Classical Heisenberg spins on the strained honeycomb lattice, with J₁, J₂ and J₄′

The infinite strained honeycomb lattice has sites (0,0), (0,2), repeated with periods (1,3) and (−1,3), with metric R² = 4x² + y². Each site has a classical unit vector S in three dimensions, and H = Σ J Sᵢ·Sⱼ, counting each pair once, with couplings labelled by symmetry class.

class | R² | example | pairs per site
1 | 4 | (0,0) to (0,2) | 1/2
2 | 5 | (1,−1) to (0,0) | 1
4′ | 16 | (0,−4) to (0,0) | 1/2

Bound the ground-state energy per site, E₀, for (J₁, J₂, J₄′) = (4, 3, −1), (−5, 4, 1), (20, −2, −7) and (−3, 2, 3).

Decimal bounds are rounded outwards (lower ones down, upper ones up). The field that saturates the spins is rounded up, and gaps come from the printed bounds.

The Luttinger–Tisza method relaxes |S| = 1 on every site to ⟨|S|²⟩ = 1 on average. The energy is then a quadratic form in Fourier modes, so E₀ ≥ min λ(k), where λ is the lowest eigenvalue of Λ = ½ Σ J e^(ik·r), summed over the separations r from one sublattice to another. Here k·r = ux + vy, and the sublattices are those of (0,0) and (0,2). The nonzero upper entries are
Λ₁₂ = (1/2)J₁ e^(2iv) + (1/2)J₂(e^(i(u−v)) + e^(i(−u−v))) + (1/2)J₄′ e^(−4iv)

Symmetric points of the zone, with some exact eigenvalues, are:
k₁ = (0°, 0°): (−J₁ − 2J₂ − J₄′)/2, (J₁ + 2J₂ + J₄′)/2
k₂ = (0°, 60°): (2J₂ − J₁ − J₄′)/2, (J₁ − 2J₂ + J₄′)/2
k₃ = (90°, 30°): (J₁ − J₄′)/2, (J₄′ − J₁)/2

For (4, 3, −1), in terms of each class's mean C = ⟨Sᵢ·Sⱼ⟩, the energy per site is E = 2C₁ + 3C₂ − (1/2)C₄′ ≥ −11/2.
In floating point, λ = −9/2, −3/2, −5/2 at the symmetric points. The least found is −9/2, at k₁. A grid of N steps along each reciprocal period misses at most B(2π/N)²/8, where B sums bounds on Λ's second derivatives in those phases. With B = 23/9, the grids N = 8, 64, 8192 (refined only where needed, in interval arithmetic) each have the least λ = −9/2, and so prove E₀ ≥ −4.70, −4.5031, −4.5001, in 0.1 s.
Collinear spins at azimuth k·r + φ on the site at r (one φ for each sublattice), with k = (0°, 0°), φ = (0°, 180°), all at polar angle 90° (as whenever none is given), have C = (−1, −1, −1) and E = −9/2. So −4.5001 ≤ E₀ ≤ −9/2. Relative to the size of the upper bound, the gaps were 22% (bonds) and 0.0022% (Luttinger–Tisza, all from the grid and rounding). The lower bound used only ⟨|S|²⟩ = 1, so it holds for every mode. The uniform mode has eigenvalue 9/2, so at magnetization M, E ≥ −4.5001 + 9.0001M², and a field h ≥ 18.01, which adds −hM, saturates the spins.

For (−5, 4, 1), E = −(5/2)C₁ + 4C₂ + (1/2)C₄′ ≥ −7.
Here λ = −2, −6, −3 at the symmetric points. The least found is −6, at k₂. With B = 29/9, the grids N = 8, 64, 8192 each have the least λ = −6, and so prove E₀ ≥ −6.25, −6.0039, −6.0001.
Collinear spins with k = (0°, 60°), φ = (0°, −120°) have C = (1, −1, 1) and E = −6. So −6.0001 ≤ E₀ ≤ −6. The gaps were 17% (bonds) and 0.0017% (Luttinger–Tisza, all from the grid and rounding).

For (20, −2, −7), E = 10C₁ − 2C₂ − (7/2)C₄′ ≥ −31/2.
Here λ = −9/2, −17/2, −27/2 at the symmetric points. The least found is −13.6915, at k = (0°, 31.8°). With B = 58/9, the grids N = 8, 64, 8192 have the least λ = −13.6473, −13.6914, −13.691499, and so prove E₀ ≥ −14.15, −13.6992, −13.6915.
Coplanar spins with k = (0°, 31.8°), φ = (0°, 110.8°) have C = (−0.995227, 0.190809, 0.959314) and E ≤ −13.6914. So −13.6915 ≤ E₀ ≤ −13.6914. The gaps were 13% (bonds) and 0.00073% (Luttinger–Tisza, all from the grid and rounding).

For (−3, 2, 3), E = −(3/2)C₁ + 2C₂ + (3/2)C₄′ ≥ −5.
Here λ = −2, −2, −3 at the symmetric points. The least found is −3.6056, at k = (0°, 30°). With B = 25/9, the grids N = 8, 64, 8192 each have the least λ = −3.60555, and so prove E₀ ≥ −3.82, −3.6089, −3.6056.
Coplanar spins with k = (0°, 30°), φ = (0°, −93.7°) have C = (0.83195, −0.55484, −0.83195) and E ≤ −3.6055. So −3.6056 ≤ E₀ ≤ −3.6055. The gaps were 39% (bonds) and 0.0028% (Luttinger–Tisza, all from the grid and rounding).